Delsarte–Yudin and Cohn–Woo three-point bounds for 39 particles on the sphere S⁴ with the Riesz repulsion 1/r^(3/2)

N = 39 classical particles lie on the unit sphere in ℝ⁵, and r is the chord between two. The energy E sums 1/r^(3/2) over all 741 pairs, and E₀ is its minimum.

Bounds are rounded outwards (lower ones down, upper ones up). The percentages that pairs and triples leave or close come from the printed bounds, and shares of the slack are rounded so that they add up.

With t = x·y = 1 − r²/2, a pair has f(t) = 1/(2 − 2t)^(3/4). The zonal polynomials of S⁴ are P₁ = t, P₂ = (5t² − 1)/4, P₃ = (7t³ − 3t)/4, P₄ = (21t⁴ − 14t² + 1)/8, P₅ = (33t⁵ − 30t³ + 5t)/8, P₆ = (429t⁶ − 495t⁴ + 135t² − 5)/64, … By the addition theorem, each structure factor S_k = 1 + (2/39) Σ_pairs P_k(t) is a sum of squares. For h = Σ c_k P_k,
E = 760.5 c₀ − 19.5 h(1) + Σ_pairs (f − h) + 19.5 Σ_(k≥1) c_k S_k,
so E₀ ≥ 760.5 c₀ − 19.5 h(1) if h ≤ f and c₁, c₂, … ≥ 0.

Where should h touch f? The uniform moments are ⟨t^j⟩ = 0, 1/5, 0, 3/35, 0, 1/21, … If S₁ to S_m vanished, a particle's 38 partners would have Σ t^j = 39⟨t^j⟩ − 1 = −1, 34/5, −1, 82/35, −1, 6/7, … up to j = m. Rule m, the Gauss or Radau quadrature for these sums, puts w partners at each root t of a polynomial. As f's derivatives are nonnegative, its Hermite interpolant there is an h ≤ f. Each has c_k ≥ 0, and proves E₀ ≥ 19.5 Σ w f. The last column is the rule's own 1 + Σ w P_(m+1)(t), which no real configuration can make negative. All entries are calculated from the unrounded t and w.
m | polynomial | t (w) | f(t) | lower bound | S_(m+1)
1 | 38t + 1 | −1/38 (38) | 0.5831 | 432.1 | −8.5
2 | (t + 1)(185t − 29) | −1 (6.01), 0.157 (31.99) | 0.3536, 0.6757 | 462.9 | −8.6
3 | 165t² + 20t − 29 | −0.484 (17.46), 0.363 (20.54) | 0.4422, 0.8339 | 484.54 | −2.7
4 | (t + 1)(203t² − 18t − 29) | −1 (1.54), −0.336 (19.64), 0.425 (16.82) | 0.3536, 0.4784, 0.9004 | 489.13 | −1.6
5 | 133t³ + 70t² − 37t − 10 | −0.762 (4.97), −0.218 (18.16), 0.453 (14.87) | 0.3888, 0.5129, 0.9352 | 490.495 | 1.6
At m = 6, the rule has a root outside (−1, 1). Rule 5 has S₇ = 3.5, S₈ = 0.081, S₉ = −0.64, S₁₀ = 1.5, S₁₁ = 1.2. Imposing S_k ≥ 0 up to k = 20 gives 490.596.

For an explicit h of degree 5, round the nodes to −0.75, −0.75, −0.2, −0.2, 0.45, 0.45 (doubled where h is tangent). Calculated unrounded and shown to 6 decimals, f's divided differences are
order 0: 0.390795, 0.390795, 0.518611, 0.518611, 0.931012, 0.931012
order 1: 0.167484, 0.232392, 0.324132, 0.634464, 1.269562
order 2: 0.118016, 0.166799, 0.477434, 0.977074
order 3: 0.088696, 0.258863, 0.768677
order 4: 0.141806, 0.424845
order 5: 0.235866
h = 0.390795 + 0.167484(t + 0.75) + 0.118016(t + 0.75)² + 0.088696(t + 0.75)²(t + 0.2) + 0.141806(t + 0.75)²(t + 0.2)² + 0.235866(t + 0.75)²(t + 0.2)²(t − 0.45)
= 0.593572 + 0.43648t + 0.378909t² + 0.440091t³ + 0.483812t⁴ + 0.235866t⁵
= 0.710824 + 0.681249 P₁ + 0.56116 P₂ + 0.374008 P₃ + 0.184309 P₄ + 0.05718 P₅.
Here f − h = (t + 0.75)²(t + 0.2)²(t − 0.45)² f⁽⁶⁾(ξ)/720 ≥ 0, h(1) = 2.56873 and E₀ ≥ 490.49.

Could real particles follow rule 5? Call its shells A, B, C. The polynomials ℓ_a = Σ ℓ_ak P_k that are 1 on shell a and 0 on the others are 0.1532 − 0.3562 P₁ + 1.2096 P₂, 0.3981 − 0.8451 P₁ − 2.1907 P₂, 0.4487 + 1.2014 P₁ + 0.9811 P₂. Sums of their products would be uniform averages, so a pair in shell c, at t, would carry 39 Σ ℓ_ak ℓ_bk P_k(t)/n_k − ℓ_a(1)δ_bc − ℓ_b(1)δ_ac triangles with the other sides a and b, where n_k = 1, 5, 14 counts harmonics. The table uses the unrounded t and ℓ, and takes each triangle on one of its sides.
ab on c | Gram determinant | count
AA on A | −1.626 | 0.087
AB on A | −0.461 | −0.284
AC on A | 0.16 | 4.166
BB on A | 0.252 | 8.296
BC on A | 0.317 | 10.153
CC on A | −0.305 | 0.549
BB on B | 0.837 | 7.694
BC on B | 0.743 | 7.202
CC on B | 0.452 | 4.889
CC on C | 0.57 | 7.711
The count is negative for AB on A. The count is positive, although a negative determinant forbids the triangle, for AA on A and CC on A.

For three distinct particles x, y, z let u = x·y, v = x·z, p = y·z − uv and q = (1 − u²)(1 − v²). The zonal polynomials of the azimuths about x become Q₀ = 1, Q₁ = p, Q₂ = (4p² − q)/3, Q₃ = 2p³ − pq, Q₄ = (16p⁴ − 12p²q + q²)/5, Q₅ = (16p⁵ − 16p³q + 3pq²)/3, … Averaged over triples, M_k[i, j] = 37⟨u^i v^j Q_k⟩ + ⟨u^(i+j) (1 − u²)^k⟩ is positive semidefinite, by the same addition theorem, and the Gram determinant requires q ≥ p². A semidefinite program adds this up to total degree D, and interval arithmetic verifies its bound.
D | moments | nearest shells t (w) with w > 0.06, uncertified | lower bound | seconds
10 | 66 | −0.81 (3.5), −0.44 (6), −0.16 (14), 0.46 (14.4), 0.57 (0.1) | 490.618 | 0.5
12 | 101 | …, −0.49 (4.8), −0.18 (15), 0.19 (0.8), 0.45 (13.3), 0.53 (0.9) | 490.701 | 0.6
14 | 146 | …, −0.6 (3.7), −0.31 (7.4), −0.13 (10), 0.35 (2.4), 0.47 (12.3) | 490.766 | 7.7
16 | 203 | …, −0.43 (5.6), −0.2 (9.7), −0.05 (4.3), 0.41 (7.2), 0.49 (7.3) | 490.847 | 23

The best of 1000 numerical descents has, numerically, 11 kinds of site, with t from −1 to 0.593. Its verified energy gives 490.847 ≤ E₀ ≤ 491.294. Random positions average 558.90, so the correlation energy (the amount that the upper bound saves) is 67.61. Pairs alone leave 1.0% of the correlation energy. Triples close 3.2% of that at D = 10, 15.0% at D = 12, 24.4% at D = 14 and 36.0% at D = 16, leaving 0.66%.

At D = 14 the gain over pairs (uncertified) falls to 86% without M₀, 19% without M₁, 39% without M₂, 60% without M₃, 94% without M₄ and 92% without M₅. It stays above 95% without q ≥ p². These tests don't cover the other constraints. At D = 16, S₁ to S₉ are 0, 0.00084, 0, 0.0035, 0.020, 2.1, 2.5, 0.56, 0.16 in the relaxed optimum (where 0 means under 10⁻⁴) and 1.6×10⁻⁶, 0.0015, 0.0035, 0.026, 0.078, 2.3, 1.7, 1.0, 0.25 in the trial. On the trial, the certificate's slack comes from penalized triangles (28%), M₄ (20%), M₂ (14%), M₃ (13%), M₅ (8%), M₁ (8%), M₀ (6%) and smaller terms (3%). No pair's slack can exceed the gap, so interval bounds on it show that a ground state has every r ≥ 0.32.